Blume–Capel model on the hcp lattice, with J₁, J₁′, J₂, h and D

The infinite hcp lattice consists of the integer points (x, y, z) with x − y ≡ 0 mod 3 for even z and x − y ≡ 1 mod 3 for odd z, with metric R² = x² + xy + y² + 2z². Each site has a spin S = 0 or ±1, and H = Σ J SᵢSⱼ + Σ D Sᵢ² − Σ h Sᵢ, counting each pair once, with couplings labelled by symmetry class.

class | R² | example | pairs per site
1 | 3 | (0,0,0) to (1,1,0), Δz = 0 | 3
1′ | 3 | (0,0,0) to (1,0,1), Δz = ±1 | 3
2 | 6 | (0,0,0) to (0,2,1) | 3

Bound the ground-state energy per site, E₀, for (J₁, J₁′, J₂, h, D) = (5, 3, −1, 41, 11), (5, −3, −4, 8, 17), (12, 11, −3, 63, 30), (10, −8, 5, 54, −5), (20, 14, 5, 172, 19), (2, 1, 1, 22, 2) and (4, −1, 3, 29, 5).

With spatial averages M = ⟨S⟩, Q = ⟨S²⟩ and C = ⟨SᵢSⱼ⟩, the energy per site is E = 3J₁C₁ + 3J₁′C₁′ + 3J₂C₂ − hM + DQ. An inequality that holds in every state of a small cluster can be averaged over all the cluster's symmetry images. That makes it a linear constraint on these moments in any configuration, periodic or not. Below, a, b, c, … are the values on a cluster's sites, in order, and brackets give the classes of their pairs. Each step adds a constraint that the last optimum violates, and minimizes E again. The steps were picked from a wider search, with the final certificate known.

For (5, 3, −1, 41, 11), E = −41M + 11Q + 15C₁ + 9C₁′ − 3C₂. Term by term, E ≥ −68 at the moments (M, Q, C₁, C₁′, C₂) = (1, 0, −1, −1, 1).
On the site a (0,0,0), the integer N = a has ⟨N⟩ = M and ⟨N²⟩ = Q, so N(N−1) ≥ 0 gives L₁ = −M + Q ≥ 0. It was −1 at the last optimum; now linear programming gives E ≥ −57 at (1, 1, −1, −1, 1).
On (0,0,0), (1,0,1) [in class 1′], (a+b−1)(a+b−2) ≥ 0 gives L₂ = 1 − 3M + Q + C₁′ ≥ 0. It was −2; now E ≥ −39 at (1, 1, −1, 1, 1).
On (0,0,0), (1,1,0) [in class 1], (a+b)(a+b−1) ≥ 0 gives L₃ = −M + Q + C₁ ≥ 0. It was −1; now E ≥ −74/3 at (1/3, 1, −2/3, −1, 1).
On the sites of L₂, (a+b)(a+b−1) ≥ 0 gives L₄ = −M + Q + C₁′ ≥ 0. It was −1/3; now E ≥ −49/2 at (1/2, 1, −1/2, −1/2, 1).
On the sites of L₃, −a − b + ab ≥ −1 in all 3² states, so L₅ = 1 − 2M + C₁ ≥ 0. It was −1/2; now E ≥ −18 at (1/2, 1/2, 0, 0, 1).
On (0,0,0), (0,2,1) [in class 2], (a−b)(a−b−1) ≥ 0 gives L₆ = Q − C₂ ≥ 0. It was −1/2; now E ≥ −17 at (1/2, 1, 0, −1/2, 1).
On the regular tetrahedron a (2,−1,0), b (0,0,0), c (1,1,0), d (1,0,1) [ab, ac, bc in class 1; ad, bd, cd in 1′], N = a+b+c+d has ⟨N⟩ = 4M and ⟨N²⟩ = 4Q + 6C₁ + 6C₁′, so (N−2)(N−3) ≥ 0 gives L₇ = 3 − 10M + 2Q + 3C₁ + 3C₁′ ≥ 0. It was −3/2; now E ≥ −27/2 at (1/2, 1/2, 0, 1/3, 1/2).
On the square a (0,0,0), b (1,1,0), c (−1,1,1), d (0,2,1) [ab, cd in 1; ac, bd in 1′; ad, bc in 2], N = c+d−a−b has ⟨N⟩ = 0 and ⟨N²⟩ = 4Q + 4C₁ − 4C₁′ − 4C₂, so N(N−1) ≥ 0 gives L₈ = Q + C₁ − C₁′ − C₂ ≥ 0. It was −1/3; now E ≥ −51/4 at (3/4, 3/4, 1/2, 1/2, 3/4).
The certificate is E + 51/4 = (1/2)L₁ + (3/2)L₅ + (3/4)L₆ + (15/4)L₇ + (9/4)L₈, in which no term is negative. From above, a search of periodic cells suggests S = 0 at (0,0,0), (0,2,1); otherwise S = +1, with periods (0,0,2), (2,2,0), (−2,4,0) (8-site cell). Per cell SᵢSⱼ sums to 12 over 24, 12 over 24 and 18 over 24 pairs, which matches the optimum, so E₀ = −51/4.
Relative to the ordering energy (a uniformly random configuration’s energy minus this one’s), 22/3 + 51/4 = 241/12, the gap went 275%, 220%, 131%, 59%, 59%, 26%, 21%, 3.7%, 0, and dropping one constraint reopens it to 1.2% (L₅), 0.14% (L₆), 21% (L₇) or 3.7% (L₈). Dropping just L₁ costs nothing. As C₁ = 1/2 − L₁ − 2L₅ − (3/2)L₆ + (1/2)L₇ + (3/2)L₈, any configuration within ε of E₀ has 1/2 − 2ε ≤ C₁ ≤ 1/2 + (2/3)ε.

For (5, −3, −4, 8, 17), E = −8M + 17Q + 15C₁ − 9C₁′ − 12C₂. With L₁ to L₈, E ≥ −9/8 at (3/8, 3/8, 0, 0, 3/8).
On the sites of L₇, N = a+b+c+d has ⟨N⟩ = 4M and ⟨N²⟩ = 4Q + 6C₁ + 6C₁′, so (N−1)(N−2) ≥ 0 gives L₉ = 1 − 6M + 2Q + 3C₁ + 3C₁′ ≥ 0. It was −1/2; now E ≥ −3/4 at (1/4, 1/4, 0, 0, 1/4).
The certificate is E + 3/4 = 2L₁ + (3/4)L₃ + (3/4)L₄ + 12L₈ + (3/4)L₉. Take S = +1 at (0,0,0), (0,2,1); otherwise S = 0, with periods (0,0,2), (2,2,0), (−2,4,0) (8-site cell). Per cell SᵢSⱼ sums to 0 over 24, 0 over 24 and 6 over 24 pairs, which matches the optimum, so E₀ = −3/4.
Relative to the ordering energy, 34/3 + 3/4 = 145/12, the gap went 3.1%, 0, and dropping one constraint reopens it to 4.1% (L₁), 2.1% (L₃), 151% (L₈) or 3.1% (L₉). Dropping just L₄ costs nothing. For general couplings the multipliers are h − 3J₁ − 3J₁′ on L₁, (12J₁ + 21J₂ − 3h + 3D)/4 on L₃, (12J₁′ − 3J₂ − 3h + 3D)/4 on L₄, −3J₂ on L₈ and (h − 3J₂ − D)/4 on L₉. Varying h alone, the proof holds for 6 ≤ h ≤ 9. Above 9 the structure is beaten by S = +1 where x + y ≡ 0 mod 2; otherwise S = 0 (4-site cell), with moments (1/2, 1/2, 1/6, 1/6, 1/2).

For (12, 11, −3, 63, 30), E = −63M + 30Q + 36C₁ + 33C₁′ − 9C₂. With L₁ to L₉, E ≥ −33/2 at (−1/2, 1, −1, −1, 1).
On the sites of L₇, N = a+b+c+d has ⟨N⟩ = 4M and ⟨N²⟩ = 4Q + 6C₁ + 6C₁′, so N(N−1) ≥ 0 gives L₁₀ = −2M + 2Q + 3C₁ + 3C₁′ ≥ 0. It was −3; now E ≥ −12 at (1/4, 1, −1/4, −1/4, 1).
On the regular tetrahedron a (2,−1,0), b (0,0,0), c (1,1,0), d (1,0,1), add these lines, whose means follow the arrows:
  −(a + b + c + d) → −4M
  ab + ac + bc → 3C₁
  ad + bd + cd → 3C₁′
Over 3⁴ states the least sum is −2, so L₁₁ = 2 − 4M + 3C₁ + 3C₁′ ≥ 0. It was −1/2; now E ≥ −23/2 at (1/4, 3/4, −1/6, −1/6, 3/4).
The certificate is E + 23/2 = (15/2)L₆ + (3/2)L₈ + (19/2)L₉ + L₁₀ + L₁₁. Take S = −1 at (0,0,0), (0,2,1); S = 0 at (1,1,0), (1,3,1); otherwise S = +1, with periods (0,0,2), (2,2,0), (−2,4,0) (8-site cell). Per cell SᵢSⱼ sums to −4 over 24, −4 over 24 and 18 over 24 pairs, which matches the optimum, so E₀ = −23/2.
Relative to the ordering energy, 20 + 23/2 = 63/2, the gap went 16%, 1.6%, 0, and dropping one constraint reopens it to 9.1% (L₆), 3.2% (L₈), 15% (L₉), 6.3% (L₁₀) or 1.6% (L₁₁). For general couplings the multipliers are (3J₁′ − 3J₁ − 6J₂)/2 on L₆, (3J₁ − 3J₁′)/2 on L₈, (3J₂ + h + D − 2J₁ − 2J₁′)/4 on L₉, (2J₁ + 2J₁′ + 3J₂ − h + D)/4 on L₁₀ and (J₁ + J₁′ − 3J₂ − D)/2 on L₁₁. Varying h alone, the proof holds for 25 ≤ h ≤ 67. Below 25 the structure is beaten by S = −1 where x + y ≡ 0 mod 2; otherwise S = +1 (4-site cell), with moments (0, 1, −1/3, −1/3, 1). Above 67 it is beaten by S = −1 at (0,0,0), (0,2,1); otherwise S = +1, with periods (0,0,2), (2,2,0), (−2,4,0) (8-site cell), with moments (1/2, 1, 0, 0, 1).

For (10, −8, 5, 54, −5), E = −54M − 5Q + 30C₁ − 24C₁′ + 15C₂. With L₁ to L₁₁, E ≥ −74 at (0, 1, −1, 1, −1).
On the sites of L₁₁, add:
  d − (a + b + c) → −2M
  ab + ac + bc → 3C₁
  −(ad + bd + cd) → −3C₁′
Over 3⁴ states the least sum is −2, so L₁₂ = 2 − 2M + 3C₁ − 3C₁′ ≥ 0. It was −4; now E ≥ −68 at (1, 1, 1, 1, −1).
On the sites of L₆, (a+b)(a+b−1) ≥ 0 gives L₁₃ = −M + Q + C₂ ≥ 0. It was −1; now E ≥ −53 at (1, 1, 1, 1, 0).
On the sites of L₆, −a − b + ab ≥ −1 in all 3² states, so L₁₄ = 1 − 2M + C₂ ≥ 0. It was −1; now E ≥ −122/3 at (1/3, 1, −1/3, 1/9, −1/3).
On the regular octahedron a (0,0,0), b (1,1,0), c (−1,2,0), d (1,0,1), e (−1,1,1), f (0,2,1), add:
  −3(a + b + c + d + e + f) → −18M
  ab + ac + bc + de + df + ef → 6C₁
  ad + ae + bd + bf + ce + cf → 6C₁′
  af + be + cd → 3C₂
Over 3⁶ states the least sum is −7, so L₁₅ = 7 − 18M + 6C₁ + 6C₁′ + 3C₂ ≥ 0. It was −4/3; now E ≥ −40 at (1/2, 1, 0, 1/3, 0).
The certificate is E + 40 = 9L₁₂ + (27/2)L₁₄ + (1/2)L₁₅ + 5(1 − Q). Take S = −1 at (0,0,0), (1,0,1); otherwise S = +1, with periods (0,0,2), (2,2,0), (−2,4,0) (8-site cell). Per cell SᵢSⱼ sums to 0 over 24, 8 over 24 and 0 over 24 pairs, which matches the optimum, so E₀ = −40.
Relative to the ordering energy, −10/3 + 40 = 110/3, the gap went 93%, 76%, 35%, 1.8%, 0, and dropping one constraint reopens it to 93% (L₁₂), 35% (L₁₄) or 1.8% (L₁₅). The simpler choice of S = −1 where x + y + z ≡ 0 mod 2; otherwise S = +1 (4-site cell) has moments (0, 1, −1/3, 1/3, −1), so the certificate's nonzero term is L₁₅ = 4, and it lies (1/2)·4 = 2 above the lower bound.

For (20, 14, 5, 172, 19), E = −172M + 19Q + 60C₁ + 42C₁′ + 15C₂. With L₁ to L₁₅, E ≥ −125/2 at (1/2, 1/2, 0, 1/3, 0).
On the regular octahedron a (0,0,0), b (1,1,0), c (−1,2,0), d (1,0,1), e (−1,1,1), f (0,2,1) [ab, ac, bc, de, df, ef in 1; ad, ae, bd, bf, ce, cf in 1′; af, be, cd in 2], N = a+b+c+d+e+f has ⟨N⟩ = 6M and ⟨N²⟩ = 6Q + 12C₁ + 12C₁′ + 6C₂, so (N−3)(N−4) ≥ 0 gives L₁₆ = 2 − 7M + Q + 2C₁ + 2C₁′ + C₂ ≥ 0. It was −1/3; now E ≥ −353/6 at (1/2, 5/6, 0, 1/9, 4/9).
On a (0,0,0), b (1,1,0), c (−1,2,0), d (0,3,0), e (1,0,1), f (−1,1,1), g (0,2,1), add:
  −3(a + e + f) − 5d − 6(b + c + g) → −32M
  b² + c² + d² + g² → 4Q
  2(bc + bd + cd) + ab + ac + ef + eg + fg → 11C₁
  2(bg + cg + dg) + ae + af + be + cf → 10C₁′
  ag + bf + ce → 3C₂
Over 3⁷ states the least sum is −10, so L₁₇ = 10 − 32M + 4Q + 11C₁ + 10C₁′ + 3C₂ ≥ 0. It was −2/9; now E ≥ −701/12 at (7/12, 11/12, 1/6, 1/6, 1/2).
The certificate is E + 701/12 = (129/8)L₅ + (3/2)L₇ + (7/24)L₁₅ + (17/2)L₁₆ + (15/8)L₁₇. Take S = −1 where y + 5z ≡ 0 mod 10; S = 0 for 3, 7; otherwise S = +1 (20-site cell). Per cell SᵢSⱼ sums to 12 over 60, 16 over 60 and 28 over 60 pairs, and the moments are (3/5, 4/5, 1/5, 4/15, 7/15), so −701/12 ≤ E₀ ≤ −289/5. The gap, (7/24)·(2/5) + (15/8)·(4/15) = 37/60, comes from L₁₅ = 2/5 and L₁₇ = 4/15. The search did not close it.
Relative to the ordering energy, 38/3 + 289/5 = 1057/15, the gap went 6.7%, 1.5%, 0.88%, and dropping one constraint widens it to 4.5% (L₅), 1.6% (L₇), 0.94% (L₁₅), 3.1% (L₁₆) or 1.5% (L₁₇). The simpler choice of S = −1 where 2y + 7z ≡ 0, 3 mod 14; S = 0 for 6, 11; otherwise S = +1 (14-site cell) has moments (4/7, 6/7, 1/7, 4/21, 11/21), so the certificate's nonzero terms are L₁₅ = 2/7, L₁₆ = 1/21 and L₁₇ = 4/21, and it lies (7/24)·(2/7) + (17/2)·(1/21) + (15/8)·(4/21) = 71/84 above the lower bound.

For (2, 1, 1, 22, 2), E = −22M + 2Q + 6C₁ + 3C₁′ + 3C₂. With L₁ to L₁₇, E ≥ −9 at (4/5, 1, 3/5, 2/5, 3/5).
On the sites of L₁₆, N = a+b+c+d+e+f has ⟨N⟩ = 6M and ⟨N²⟩ = 6Q + 12C₁ + 12C₁′ + 6C₂, so (N−4)(N−5) ≥ 0 gives L₁₈ = 10 − 27M + 3Q + 6C₁ + 6C₁′ + 3C₂ ≥ 0. It was −4/5; now E ≥ −53/6 at (2/3, 2/3, 1/3, 1/2, 1/3).
On a (2,−1,0), b (0,0,0), c (3,0,0), d (1,1,0), e (−1,2,0), f (2,2,0), g (0,3,0), k (1,0,1), l (2,1,1), m (0,2,1), add:
  −7(a + b + c + e + f + g + k + l + m) − 10d → −73M
  2d² + a² + b² + c² + e² + f² + g² + k² + l² + m² → 11Q
  2(ab + ac + ad + bd + be + cd + cf + de + df + dg + eg + fg + kl + km + lm) → 30C₁
  2(al + bm + ck + ek + fm + gl) → 12C₂
Over 3¹⁰ states the least sum is −26, so L₁₉ = 26 − 73M + 11Q + 30C₁ + 12C₂ ≥ 0. It was −4/3; now E ≥ −193/22 at (8/11, 8/11, 5/11, 37/66, 5/11).
The certificate is E + 193/22 = (18/11)L₅ + (21/22)L₁₄ + (1/2)L₁₈ + (1/22)L₁₉. Take S = 0 at (0,0,0), (1,3,1); otherwise S = +1, with periods (0,0,2), (2,2,0), (−2,4,0) (8-site cell). Per cell SᵢSⱼ sums to 12 over 24, 14 over 24 and 12 over 24 pairs, and the moments are (3/4, 3/4, 1/2, 7/12, 1/2), so −193/22 ≤ E₀ ≤ −35/4. The gap, (1/22)·(1/2) = 1/44, comes from L₁₉ = 1/2. The search did not close it.
Relative to the ordering energy, 4/3 + 35/4 = 121/12, the gap went 2.5%, 0.83%, 0.23%, and dropping one constraint widens it to 1.9% (L₅), 5.6% (L₁₄), 2.5% (L₁₈) or 0.83% (L₁₉). The simpler choice of S = −1 where 2x + 3z ≡ 0 mod 6; otherwise S = +1 (6-site cell) has moments (2/3, 1, 1/3, 1/3, 1/3), so the certificate's nonzero term is L₁₉ = 7/3, and it lies (1/22)·(7/3) = 7/66 above the lower bound.

For (4, −1, 3, 29, 5), E = −29M + 5Q + 12C₁ − 3C₁′ + 9C₂. With L₁ to L₁₉, E ≥ −25/2 at (1/4, 3/4, −1/3, 1/6, −1/2).
On the sites of L₇, N = a+b+c−d has ⟨N⟩ = 2M and ⟨N²⟩ = 4Q + 6C₁ − 6C₁′, so N(N−1) ≥ 0 gives L₂₀ = −M + 2Q + 3C₁ − 3C₁′ ≥ 0. It was −1/4; now E ≥ −12 at (0, 1, −2/3, 0, −1).
On a cluster of 10 sites, optimized weights (not listed), checked on all 3¹⁰ states, give L₂₁ = 31 − 87M + 17Q + 42C₁ − 9C₁′ + 24C₂ ≥ 0. It was −4; now E ≥ −4060/369 at (190/369, 274/369, 113/1107, 157/369, 11/369).
On the sites of L₇, N = a+b+c−d has ⟨N⟩ = 2M and ⟨N²⟩ = 4Q + 6C₁ − 6C₁′, so (N−1)(N−2) ≥ 0 gives L₂₂ = 1 − 3M + 2Q + 3C₁ − 3C₁′ ≥ 0. It was −11/369; now E ≥ −11 at (1/2, 1/2, 1/6, 1/3, 0).
The certificate is E + 11 = (27/11)L₁₄ + (1/11)L₂₀ + (3/11)L₂₁ + (1/11)L₂₂. Take S = +1 where x + y + z ≡ 0 mod 2; otherwise S = 0 (4-site cell). Per cell SᵢSⱼ sums to 2 over 12, 4 over 12 and 0 over 12 pairs, which matches the optimum, so E₀ = −11.
Relative to the ordering energy, 10/3 + 11 = 43/3, the gap went 10%, 7.0%, 0.019%, 0, and dropping one constraint reopens it to 14% (L₁₄), 0.21% (L₂₀), 7.0% (L₂₁) or 0.019% (L₂₂). The simpler choice of S = +1 everywhere has moments (1, 1, 1, 1, 1), so the certificate's nonzero terms are L₂₀ = 1 and L₂₁ = 18, and it lies (1/11)·1 + (3/11)·18 = 5 above the lower bound.

The searches whose results were kept took 3 s.